Kerr modes with hopping on two triangles that share a side

The a are boson annihilation operators, with no limit on the numbers n = a†a. Enclose the lowest eigenvalue E₀ of
  (a) H = −8a₁†a₁ − 2a₂†a₂ − 2a₃†a₃ − 8a₄†a₄ + 2a₁†²a₁² + a₂†²a₂² + a₃†²a₃² + 3a₄†²a₄² − (8a₁ + 3a₂ + 3a₃ + 3a₂†a₁ + 3a₃†a₁ + 3a₃†a₂ + a₄†a₂ + a₄†a₃ + h.c.)
  (b) H = 2a₁†²a₁² + a₂†²a₂² + a₃†²a₃² + 2a₄†²a₄² − (8a₁ + 4a₂ + 4a₃ + 8a₄ + a₂†a₁ + a₃†a₁ + 4a₃†a₂ + a₄†a₂ + a₄†a₃ + h.c.)
  (c) H = 2a₁†a₁ + 2a₂†a₂ + 2a₃†a₃ + 2a₄†a₄ + a₁†²a₁² + a₂†²a₂² + 3a₃†²a₃² + 3a₄†²a₄² − (8a₁ + 8a₂ + 8a₃ + 4a₂†a₁ + 3a₃†a₁ + a₃†a₂ + a₄†a₂ + a₄†a₃ + h.c.)
  (d) H = 4a₁†a₁ + 4a₂†a₂ + 4a₃†a₃ + 4a₄†a₄ + a₁†²a₁² + a₂†²a₂² + a₃†²a₃² + a₄†²a₄² − (8a₁ + 2a₂ + 2a₃ + 8a₄ + 2a₂†a₁ + 4a₃†a₁ + 6a₃†a₂ + 4a₄†a₂ + 2a₄†a₃ + h.c.)

Bounds are rounded outwards (lower ones down, upper ones up). Percentages come from the rounded numbers as printed.

(a) With |A|² = A†A, put each term that changes the n's into a square:
  3|a₁ − a₂|² = 3a₁†a₁ + 3a₂†a₂ − (3a₂†a₁ + h.c.)
  3|a₁ − a₃|² = 3a₁†a₁ + 3a₃†a₃ − (3a₃†a₁ + h.c.)
  3|a₂ − a₃|² = 3a₂†a₂ + 3a₃†a₃ − (3a₃†a₂ + h.c.)
  (1/2)|a₂ − 2a₄|² = (1/2)a₂†a₂ + 2a₄†a₄ − (a₄†a₂ + h.c.)
  (1/2)|a₃ − 2a₄|² = (1/2)a₃†a₃ + 2a₄†a₄ − (a₄†a₃ + h.c.)
  4|−2 + a₁|² = 16 + 4a₁†a₁ − (8a₁ + h.c.)
  (3/2)|−2 + a₂|² = 6 + (3/2)a₂†a₂ − (3a₂ + h.c.)
  (3/2)|−2 + a₃|² = 6 + (3/2)a₃†a₃ − (3a₃ + h.c.)
Since a†²a² = n(n − 1), what is left is −28 and a function of each whole number n:
  2n₁(n₁ − 1) − 18n₁ ≥ −50, at n₁ = 5
  n₂(n₂ − 1) − 10n₂ ≥ −30, at n₂ = 5
  n₃(n₃ − 1) − 10n₃ ≥ −30, at n₃ = 5
  3n₄(n₄ − 1) − 12n₄ ≥ −18, at n₄ = 2
The squares are nonnegative, so adding all this gives E₀ ≥ −156.

For an upper bound, take coherent states with α = (2.2, 2.2, 2.2, 1.4), which replace each a and a† by its α. Then ⟨H⟩ = −8·4.84 − 2·4.84 − 2·4.84 − 8·1.96 + 2·23.4256 + 23.4256 + 23.4256 + 3·3.8416 − 16·2.2 − 6·2.2 − 6·2.2 − 6·4.84 − 6·4.84 − 6·4.84 − 2·3.08 − 2·3.08 = −129.5728.

Hence −156 ≤ E₀ ≤ −129.5728, a gap of 20% of the trial energy's depth below the vacuum (at 0).

(b) Take
  (1/12)|4a₁ − 3a₂|² = (4/3)a₁†a₁ + (3/4)a₂†a₂ − (a₂†a₁ + h.c.)
  (1/12)|4a₁ − 3a₃|² = (4/3)a₁†a₁ + (3/4)a₃†a₃ − (a₃†a₁ + h.c.)
  4|a₂ − a₃|² = 4a₂†a₂ + 4a₃†a₃ − (4a₃†a₂ + h.c.)
  (1/12)|3a₂ − 4a₄|² = (3/4)a₂†a₂ + (4/3)a₄†a₄ − (a₄†a₂ + h.c.)
  (1/12)|3a₃ − 4a₄|² = (3/4)a₃†a₃ + (4/3)a₄†a₄ − (a₄†a₃ + h.c.)
  (4/3)|−3 + 2a₁|² = 12 + (16/3)a₁†a₁ − (8a₁ + h.c.)
  2|−2 + a₂|² = 8 + 2a₂†a₂ − (4a₂ + h.c.)
  2|−2 + a₃|² = 8 + 2a₃†a₃ − (4a₃ + h.c.)
  (4/3)|−3 + 2a₄|² = 12 + (16/3)a₄†a₄ − (8a₄ + h.c.)
What is left is −40 and
  2n₁(n₁ − 1) − 8n₁ ≥ −12, at n₁ = 2
  n₂(n₂ − 1) − (15/2)n₂ ≥ −18, at n₂ = 4
  n₃(n₃ − 1) − (15/2)n₃ ≥ −18, at n₃ = 4
  2n₄(n₄ − 1) − 8n₄ ≥ −12, at n₄ = 2
So E₀ ≥ −100.

For an upper bound, take coherent states with α = (1.5, 2, 2, 1.5). Then ⟨H⟩ = 2·5.0625 + 16 + 16 + 2·5.0625 − 16·1.5 − 8·2 − 8·2 − 16·1.5 − 2·3 − 2·3 − 8·4 − 2·3 − 2·3 = −83.75.

Hence −100 ≤ E₀ ≤ −83.75, a gap of 19% of the trial energy's depth below the vacuum (at 0).

(c) Take
  4|a₁ − a₂|² = 4a₁†a₁ + 4a₂†a₂ − (4a₂†a₁ + h.c.)
  (1/2)|2a₁ − 3a₃|² = 2a₁†a₁ + (9/2)a₃†a₃ − (3a₃†a₁ + h.c.)
  (1/6)|2a₂ − 3a₃|² = (2/3)a₂†a₂ + (3/2)a₃†a₃ − (a₃†a₂ + h.c.)
  (1/2)|a₂ − 2a₄|² = (1/2)a₂†a₂ + 2a₄†a₄ − (a₄†a₂ + h.c.)
  (1/6)|2a₃ − 3a₄|² = (2/3)a₃†a₃ + (3/2)a₄†a₄ − (a₄†a₃ + h.c.)
  4|−2 + a₁|² = 16 + 4a₁†a₁ − (8a₁ + h.c.)
  4|−2 + a₂|² = 16 + 4a₂†a₂ − (8a₂ + h.c.)
  (4/3)|−3 + 2a₃|² = 12 + (16/3)a₃†a₃ − (8a₃ + h.c.)
What is left is −44 and
  n₁(n₁ − 1) − 8n₁ ≥ −20, at n₁ = 4
  n₂(n₂ − 1) − (43/6)n₂ ≥ −50/3, at n₂ = 4
  3n₃(n₃ − 1) − 10n₃ ≥ −14, at n₃ = 2
  3n₄(n₄ − 1) − (3/2)n₄ ≥ −3/2, at n₄ = 1
So E₀ ≥ −577/6 ≥ −96.1667.

For an upper bound, take coherent states with α = (2, 2, 1.4, 0.6). Then ⟨H⟩ = 2·4 + 2·4 + 2·1.96 + 2·0.36 + 16 + 16 + 3·3.8416 + 3·0.1296 − 16·2 − 16·2 − 16·1.4 − 8·4 − 6·2.8 − 2·2.8 − 2·1.2 − 2·0.84 = −80.3264.

Hence −96.1667 ≤ E₀ ≤ −80.3264, a gap of 20% of the trial energy's depth below the vacuum (at 0).

(d) Take
  2|a₁ − a₂|² = 2a₁†a₁ + 2a₂†a₂ − (2a₂†a₁ + h.c.)
  4|a₁ − a₃|² = 4a₁†a₁ + 4a₃†a₃ − (4a₃†a₁ + h.c.)
  6|a₂ − a₃|² = 6a₂†a₂ + 6a₃†a₃ − (6a₃†a₂ + h.c.)
  4|a₂ − a₄|² = 4a₂†a₂ + 4a₄†a₄ − (4a₄†a₂ + h.c.)
  2|a₃ − a₄|² = 2a₃†a₃ + 2a₄†a₄ − (2a₄†a₃ + h.c.)
  4|−2 + a₁|² = 16 + 4a₁†a₁ − (8a₁ + h.c.)
  |−2 + a₂|² = 4 + a₂†a₂ − (2a₂ + h.c.)
  |−2 + a₃|² = 4 + a₃†a₃ − (2a₃ + h.c.)
  4|−2 + a₄|² = 16 + 4a₄†a₄ − (8a₄ + h.c.)
What is left is −40 and
  n₁(n₁ − 1) − 6n₁ ≥ −12, at n₁ = 3
  n₂(n₂ − 1) − 9n₂ ≥ −25, at n₂ = 5
  n₃(n₃ − 1) − 9n₃ ≥ −25, at n₃ = 5
  n₄(n₄ − 1) − 6n₄ ≥ −12, at n₄ = 3
So E₀ ≥ −114.

For an upper bound, take coherent states with α = (2, 2, 2, 2). Then ⟨H⟩ = 4·4 + 4·4 + 4·4 + 4·4 + 16 + 16 + 16 + 16 − 16·2 − 4·2 − 4·2 − 16·2 − 4·4 − 8·4 − 12·4 − 8·4 − 4·4 = −96.

Hence −114 ≤ E₀ ≤ −96, a gap of 19% of the trial energy's depth below the vacuum (at 0).